Eight particles with a Yukawa potential: the lowest level of each permutation symmetry

Eight particles of equal mass move in the three-dimensional continuum at zero total momentum, with H = Σpᵢ²/2m + Σv(rᵢⱼ) over 28 pairs and v(r) = −exp(−0.2r)/r. Units are ħ = m = 1. Functions of their positions are sorted by Young diagrams, from the symmetric [8] to the antisymmetric [1,1,1,1,1,1,1,1]. Bound the bottom E of the spectrum for each diagram with at most four rows. Which orderings follow?

Bounds are rounded outwards (lower ones down, upper ones up). Gaps come from the printed numbers.

Pairs. At zero total momentum H is the sum over pairs of ap² + v with a = 2/8 (Hall–Post), so an even pair is above that operator's lowest even level, and an odd pair above its lowest odd one (0 if there is none). These are at least −0.8142 and −0.0931. On average, even pairs outnumber odd ones by the diagram's content, Σ(column − row).
Stars. H is also half the sum, over each choice of a central particle, of the others moving independently around it in ap² + v with a = 1/7 (Lévy-Leblond). They must fill its levels as if each column of the diagram were one kind of fermion. Let Fₙ be the sum of the lowest n states; labels such as 1p count the levels within a partial wave. A column of length n then contributes [(8 − n)Fₙ + nFₙ₋₁]/2. The lowest states are at or above −1.5583 (1s), −0.2681 (2s) and −0.2635 (1p ×3).
diagram | content | even, odd pairs | pairs: E ≥
[8] | 28 | 28, 0 | −22.80
[7,1] | 20 | 24, 4 | −19.92
[6,2] | 14 | 21, 7 | −17.75
[6,1,1] | 12 | 20, 8 | −17.03
[5,3] | 10 | 19, 9 | −16.31
[5,2,1] | 7 | 17.5, 10.5 | −15.23
[5,1,1,1] | 4 | 16, 12 | −14.15
[4,4] | 8 | 18, 10 | −15.59
[4,3,1] | 4 | 16, 12 | −14.15
[4,2,2] | 2 | 15, 13 | −13.43
[4,2,1,1] | 0 | 14, 14 | −12.71
[3,3,2] | 0 | 14, 14 | −12.71
[3,3,1,1] | −2 | 13, 15 | −11.99
[3,2,2,1] | −4 | 12, 16 | −11.26
[2,2,2,2] | −8 | 10, 18 | −9.82
Stars beat pairs for none of these; for [2,2,2,2] they give 4 F₄ + 4 F₃ ≥ −17.78.

Upper bounds come from one determinant for each column, a product that has exactly that symmetry because the columns fill nested sets of oscillator orbitals, the lowest being exp(−r²/2s), filled in the order x, y, z, xx, xy, xz, yy, …. With Q quanta, their internal kinetic energy is (Q + 10.5)/2s, and their potential energy is a sum of Talmi integrals Iₖ, the means of v in the densities r²ᵏ exp(−r²/2s). As v is concave in r², any tangent α + λr² lies above it, and that solvable problem bounds E from the same side (envelope theory). The gap to the best lower bound is relative to the size of the lower bound.
diagram | Q | ⟨V⟩ | s | E ≤ | envelope: E ≤ | gap
[8] | 0 | 28I₀ | 0.224 | −18.56 | −7.43 | 19%
[7,1] | 1 | 24I₀ + 4I₁ | 0.299 | −14.55 | −5.47 | 27%
[6,2] | 2 | (83/4)I₀ + (13/2)I₁ + (3/4)I₂ | 0.39 | −11.49 | −4.00 | 35%
[6,1,1] | 2 | 20I₀ + 8I₁ | 0.395 | −11.30 | −4.00 | 34%
[5,3] | 3 | (73/4)I₀ + (15/2)I₁ + (9/4)I₂ | 0.5 | −9.14 | −2.87 | 44%
[5,2,1] | 3 | 17I₀ + 10I₁ + I₂ | 0.511 | −8.86 | −2.87 | 42%
[5,1,1,1] | 3 | 16I₀ + 12I₁ | 0.52 | −8.64 | −2.87 | 39%
[4,4] | 4 | (33/2)I₀ + 7I₁ + (9/2)I₂ | 0.63 | −7.33 | −2.00 | 53%
[4,3,1] | 4 | (59/4)I₀ + (21/2)I₁ + (11/4)I₂ | 0.651 | −6.98 | −2.00 | 51%
[4,2,2] | 4 | 14I₀ + 12I₁ + 2I₂ | 0.66 | −6.83 | −2.00 | 49%
[4,2,1,1] | 4 | (53/4)I₀ + (27/2)I₁ + (5/4)I₂ | 0.669 | −6.69 | −2.00 | 47%
[3,3,2] | 5 | 12I₀ + 12I₁ + 4I₂ | 0.836 | −5.32 | −1.33 | 58%
[3,3,1,1] | 5 | (45/4)I₀ + (27/2)I₁ + (13/4)I₂ | 0.849 | −5.19 | −1.33 | 57%
[3,2,2,1] | 5 | (21/2)I₀ + 15I₁ + (5/2)I₂ | 0.862 | −5.06 | −1.33 | 55%
[2,2,2,2] | 6 | (31/4)I₀ + (33/2)I₁ + (15/4)I₂ | 1.11 | −3.71 | −0.81 | 62%

What follows. The bounds order 25 of the 105 pairs of diagrams, through chains of these steps: [8] is below [6,2], [6,1,1], [5,3], [5,2,1], [5,1,1,1], [4,4], [4,3,1], [4,2,2], [4,2,1,1], [3,3,2] and [3,3,1,1]; [7,1] is below [5,1,1,1], [4,3,1], [4,2,2], [4,2,1,1], [3,3,2], [3,3,1,1], [3,2,2,1] and [2,2,2,2]; [6,2] and [6,1,1] are below [3,2,2,1] and [2,2,2,2].